Weighted clusters for the spin-1/2 Heisenberg model in a field on the J₁–J₂ body-centred cubic lattice, J = (1, 0.3), h = 2.5

Spins 1/2 sit on the infinite J₁–J₂ body-centred cubic lattice. Its 3D cell has one site (A), and A(1,0,0) is A shifted by (1,0,0) cells. Each cell's seven bonds form two symmetry classes:
class 1, J₁ = 1: A–A(1,0,0), A–A(0,1,0), A–A(0,0,1), A–A(1,1,1) (first neighbours, making a connected net)
class 2, J₂ = 0.3: A–A(1,1,0), A–A(1,0,1), A–A(0,1,1) (second neighbours, making separate nets)
H = Σ J Sᵢ·Sⱼ − h Σ Sᶻᵢ counts each bond once, with h = 2.5 and ħ = 1. Bound the ground-state energy per site, e.

Bounds are rounded outwards (lower ones down, upper ones up), and a tiny safety margin can shift even round values. Unless stated otherwise, gaps and percentages come from the printed numbers.

Let c₁, c₂ be the means of ⟨S·S⟩ over each class and m that of ⟨Sᶻ⟩ over the sites. Then e = 4c₁ + 0.9 c₂ − 2.5 m. Let each bond take the field (25/98)|J| from each end. One bond splits by its total Sᶻ, with levels −0.75, 0.25, −1/196, 99/196 in class 1; −0.225, 0.075, −3/1960, 297/1960 in class 2. Term by term, e ≥ −4 × 0.75 − 3 × 0.225 = −3.6750.

Any state bounds e from above. These repeat a unit along the given cell vectors, perhaps with commuting or disjoint gates on top, so that interval arithmetic can evaluate them on the infinite lattice.
optimized unit | repeated by | e ≤
two unentangled spins | (1,1,0) (1,0,1) (0,1,1) | −0.9703
two spins with 14 commuting gates exp(−iθSᶻSᶻ), one a bond, in local axes | (1,1,0) (1,0,1) (0,1,1) | −1.0912
one 16-site cluster | (2,2,0) (2,0,2) (0,2,2) | −1.0368
one 16-site cluster joined by four 4-site gates | (2,2,0) (2,0,2) (0,2,2) | −1.0657

For Anderson's cluster bound, spread one cell's total couplings, 4 for c₁, 0.9 for c₂ and −2.5 for m, over the matching terms in a cluster, to make an operator W. Averaged over its symmetry copies, ⟨W⟩ = e in the ground state, so e ≥ λ for its lowest eigenvalue λ. The weights can be tuned, and other terms added with weights that cancel over equivalent places, since neither changes that average. These are six of 50 clusters tried with tuned weights, each the best trade-off of bound and simplicity in its size range, except V, picked as a weaker contrast:
I, a triangle with two of its 25 neighbours: A, A(1,0,0), A(0,0,−1), A(−1,0,0), A(0,0,1)
II, a triangle with four of its 25 neighbours: A, A(1,0,0), A(0,0,−1), A(0,1,0), A(0,−1,0), A(1,1,1), A(−1,−1,−1)
III, A with eight of its 14 neighbours: A, A(1,0,0), A(−1,0,0), A(0,1,0), A(0,−1,0), A(0,0,1), A(0,0,−1), A(1,1,1), A(−1,−1,−1)
IV, A with eleven of its 14 neighbours: A, A(−1,0,0), A(1,0,0), A(0,−1,0), A(0,0,−1), A(1,1,1), A(0,1,0), A(0,0,1), A(−1,−1,−1), A(−1,−1,0), A(−1,0,−1), A(0,1,1)
V, a class-2 square with eight of its 34 neighbours: A, A(1,1,0), A(1,0,−1), A(0,−1,−1), A(0,1,0), A(0,−1,0), A(2,1,0), A(1,1,1), A(1,1,−1), A(1,−1,−1), A(−1,−1,−1), A(0,−1,−2)
VI, A with eleven of its 14 neighbours and one further site: A, A(−1,0,0), A(1,0,0), A(0,−1,0), A(0,0,−1), A(1,1,1), A(0,1,0), A(0,0,1), A(−1,−1,−1), A(−1,−1,0), A(−1,0,−1), A(0,1,1), A(−2,0,0)

The table has certified lower bounds on e, with the number of free weights in brackets. The gap is from a row's best bound to the best trial state's energy, relative to that energy's magnitude, 1.0912.
cluster | sites | bonds by class | equal weights | tuned weights | added pair terms | added three-site terms | gap | seconds
I | 5 | 4+2 | −2.0251 | −1.4370 (1) | none free | none free | 32% | 0.2
II | 7 | 6+7 | −2.0012 | −1.2776 (5) | −1.2768 (13) | −1.2762 (37) | 17% | 0.9
III | 9 | 8+12 | −1.9973 | −1.1996 (1) | none free | none free | 9.9% | 3
IV | 12 | 20+15 | −1.5641 | −1.1919 (14) | −1.1806 (46) | −1.1744 (214)* | 7.6% | 57
V | 12 | 16+8 | −1.6801 | −1.3767 (2) | −1.3590 (6) | −1.3461 (16) | 23% | 7
VI | 13 | 21+15 | −1.5414 | −1.1909 (16) | −1.1782 (56) | not run | 8.0% | 30
A * marks a search that stopped early. On IV, tuned weights close 79% of the gap from −1.5641, added pair terms 2.4% and added three-site terms 1.3%. The 9 sites of III beat the 12 of V by 0.1465.

Number the sites of IV from 1 to 12. Each row's terms share its weight evenly.
for | terms | equal weight | mean in a ground state of that W | tuned weight
c₁ | 1–2 | 0.2 | −0.288 | 0.49
c₁ | 1–3 | 0.2 | −0.297 | 0.47
c₁ | 1–4, 1–5, 1–6 | 0.6 | −0.304 | 1.42
c₁ | 1–7, 1–8, 1–9 | 0.6 | −0.296 | 1.43
c₁ | 2–10, 2–11, 2–12 | 0.6 | −0.333 | 0.06
c₁ | 4–10, 5–11, 6–12 | 0.6 | −0.407 | 0.04
c₁ | 7–11, 7–12, 8–10, 8–12, 9–10, 9–11 | 1.2 | −0.359 | 0.09
c₂ | 1–10, 1–11, 1–12 | 0.18 | 0.215 | 0.03
c₂ | 2–7, 2–8, 2–9 | 0.18 | 0.239 | 0.23
c₂ | 3–4, 3–5, 3–6 | 0.18 | 0.215 | 0.21
c₂ | 4–8, 4–9, 5–7, 5–9, 6–7, 6–8 | 0.36 | 0.234 | 0.43
m | 1 | −5/24 | −0.330 | −1.32
m | 2 | −5/24 | 0.346 | −0.16
m | 3 | −5/24 | 0.482 | −0.13
m | 4, 5, 6 | −0.625 | 0.402 | −0.41
m | 7, 8, 9 | −0.625 | 0.369 | −0.43
m | 10, 11, 12 | −0.625 | −0.271 | −0.05
Equal weights let m be −0.330 on site 1 but 0.482 on the equivalent site 3. Tuning gives these two terms the weights −1.3 and −0.13, and both means become 0.136 in a mixture of the tuned W's lowest states. For total Sᶻ = 0, 1, 2, 3, 4, W's lowest levels are −1.1889, −1.1920, −1.1921, −1.1786, −1.1492, and no other sector goes below the least of them. With these rounded weights, interval Cholesky factorization proves W ≥ −1.1922, so e ≥ −1.1922. The table's −1.1919 comes from a separate certificate, with the weights tuned to seven decimals.

That optimum still tells apart operators that the lattice makes equivalent. Added terms equalize the sets (a), (b) and (c) in turn, each the best of up to four tried, using 13 of the 32 further free weights.
set | added terms | mean just before its turn | weight
(a) | SˣSˣ + SʸSʸ on 1–10, 1–11, 1–12 | 0.197 | −0.438
(a) | SˣSˣ + SʸSʸ on 2–7, 2–8, 2–9 | 0.225 | 0.021
(a) | SˣSˣ + SʸSʸ on 3–4, 3–5, 3–6 | 0.234 | 0.186
(a) | SˣSˣ + SʸSʸ on 4–8, 4–9, 5–7, 5–9, 6–7, 6–8 | 0.230 | 0.231
(b) | Sᶻ₁Sᶻ₂ | −0.033 | 0.013
(b) | Sᶻ₁Sᶻ₃ | −0.031 | −0.134
(b) | Sᶻ₁Sᶻ₆, Sᶻ₁Sᶻ₄, Sᶻ₁Sᶻ₅ | −0.032 | −0.183
(b) | Sᶻ₁Sᶻ₇, Sᶻ₁Sᶻ₈, Sᶻ₁Sᶻ₉ | −0.032 | −0.013
(b) | Sᶻ₂Sᶻ₁₂, Sᶻ₂Sᶻ₁₀, Sᶻ₂Sᶻ₁₁ | −0.022 | 0.148
(b) | Sᶻ₄Sᶻ₁₀, Sᶻ₅Sᶻ₁₁, Sᶻ₆Sᶻ₁₂ | −0.024 | 0.031
(b) | Sᶻ₇Sᶻ₁₂, Sᶻ₈Sᶻ₁₂, Sᶻ₉Sᶻ₁₀, Sᶻ₉Sᶻ₁₁, Sᶻ₈Sᶻ₁₀, Sᶻ₇Sᶻ₁₁ | −0.023 | 0.138
(c) | SˣSˣ + SʸSʸ on 2–4, 2–5, 2–6 | 0.222 | −0.064
(c) | SˣSˣ + SʸSʸ on 3–7, 3–8, 3–9 | 0.227 | 0.048
(c) | SˣSˣ + SʸSʸ on 4–5, 4–6, 5–6 | 0.228 | 0.064
(c) | SˣSˣ + SʸSʸ on 7–8, 7–9, 8–9 | 0.223 | −0.041
(c) | SˣSˣ + SʸSʸ on 10–11, 10–12, 11–12 | 0.213 | −0.007
The 17 earlier weights are now 0.485, 0.503, 1.441, 1.406, 0.044, 0.038, 0.083, 0.538, 0.13, 0.059, 0.173, −1.313, −0.195, −0.081, −0.322, −0.424, −0.165. With this rounding, W ≥ −1.1819, so e ≥ −1.1819, a gain of 0.0103. With unrounded weights, the three steps bring 83%, 14% and 3% of the gain. The table's −1.1806 comes from a separate certificate, with all 46 free weights tuned to seven decimals.

The best lower bound is the table's entry for IV with added three-site terms, whose certificate isn't printed. So −1.1744 ≤ e ≤ −1.0912, which is 0.1209 to 0.2041 below the unentangled state's −0.9703.
uncertified mean | optimum of cluster IV | best trial state | difference × coefficient in e
c₁ | −0.2627 | −0.2408 | 0.0876
c₂ | 0.2330 | 0.2331 | 0.0001
m | 0.1327 | 0.1351 | −0.0060
The last column adds up to 0.0817, which differs from cluster IV's gap of 0.0832 as its optimum's means are only approximate.

Retuning cluster IV, without added terms, at other values of h gives these bounds, beside its uncertified means:
h | e ≥ | c₁ | c₂ | m
1 | −1.0514 | −0.30 | 0.24 | 0.05
1.5 | −1.0853 | −0.30 | 0.24 | 0.08
2 | −1.1315 | −0.28 | 0.24 | 0.11
3 | −1.2674 | −0.25 | 0.24 | 0.16
3.5 | −1.3535 | −0.23 | 0.24 | 0.19
4.5 | −1.5728 | −0.17 | 0.24 | 0.25
Used as a trial state at another h, the original ground state has energy e + (−m)(h − 2.5), which can't be below that row's bound. Since e ≤ −1.0912, h = 4.5 gives m ≤ (−1.5728 + 1.0912)/(−2) ≤ 0.241 and h = 1 gives m ≥ (−1.0514 + 1.0912)/1.5 ≥ 0.026.